Making a bootstrap see the offset charge of a Cooper-pair box with Josephson energy −cos φ

An island has H = 4(n − g)² + V in units of e²/2C, with V = −cos φ and offset charge g = 0.3. The phase has period 2π, and n = −i d/dφ counts Cooper pairs, with no cut-off. Bound the ground energy E₀.

Bounds, including those on the charging energy, ε and the shift, are rounded outwards (lower ones down, upper ones up). Gaps and percentages come from the printed numbers.

The charging energy is 4n² − 2.4n + 0.36. With u = exp(iφ), n − g has the same commutators as n, so squares alone can't prove more than the ground energy at g = 0. But charges are integers, which makes P = n(n − 1) nonnegative.

Subtracting
  1.9n(n − 1)
leaves the charging energy 2.1n² − 0.5n + 0.36, which is at least 0.3302 for all real n. Its offset can only raise the energy, so E₀ ≥ 0.3302 + min ε, where ε is the local energy of any exp F under 2.1n² + V. Take
  F = 0.35 cos φ
  ∂F = −0.35 sin φ
  ε = −0.128625 − 0.265 cos φ + 0.128625 cos 2φ
A sum of squares proves ε ≥ −0.33, so E₀ ≥ 0.0002. With more harmonics,
  F = 0.43 cos φ − 0.02 cos 2φ
  ε = −0.195825 − 0.06088 cos φ + 0.026145 cos 2φ − 0.03612 cos 3φ + 0.00168 cos 4φ
Now ε ≥ −0.27, so E₀ ≥ 0.0602. On the charge states −1, 0, 1, 2,
  H = [6.76, −0.5, 0, 0; −0.5, 0.36, −0.5, 0; 0, −0.5, 1.96, −0.5; 0, 0, −0.5, 11.56],
and the vector (0.08, 1, 0.28, 0.01) gives E₀ ≤ 0.18001.

Level L imposes ⟨O†O⟩ ≥ 0 on products of up to L of V's exponentials, or up to L − 1 and one charge, and ⟨O†PO⟩ ≥ 0 on products of up to L − 1. The duals are checked exactly. The gap is the distance to the best upper bound, relative to the shift E₀(g) − E₀(0) ≈ 0.302.

L | free moments | lower bound without P | with P | gap | seconds
1 | 5 | −0.22 | 0.005 | 0.58 | 0.01
2 | 11 | −0.1233 | 0.1755 | 0.014 | 0.01
3 | 17 | −0.121782 | 0.179717 | 1.2×10⁻⁴ | 0.02
4 | 23 | −0.12176570 | 0.17975261 | 5.0×10⁻⁷ | 0.03

A trial state with |n| ≤ 30 gives E₀ ≤ 0.17975276. At g = 0, the last bound without P and a similar trial state put E₀(0) in [−0.12176570, −0.12176554], so the shift lies in [0.30151815, 0.30151846]. At level 2 the heaviest term with P is about 2.3 O†PO, with O ≈ 1 − 0.1u⁻¹, rounded to tenths and without any smaller terms.

kept at level 2 (selected cases) | lower bound | part of the full gain
no P | −0.1233 | 0%
only ⟨P⟩ ≥ 0 | 0.1063 | 76.8%
everything | 0.1755 | 100%

The last optimum without P has ⟨n⟩ = g and ⟨n(n − 1)⟩ = −0.18, which no integer charge allows.

As the offset varies:

g | E₀, from level 2 and a trial state
0.1 | [−0.0886, −0.0864]
0.2 | [0.0141, 0.0173]
0.4 | [0.3657, 0.3678]
0.5 | [0.47002, 0.47066]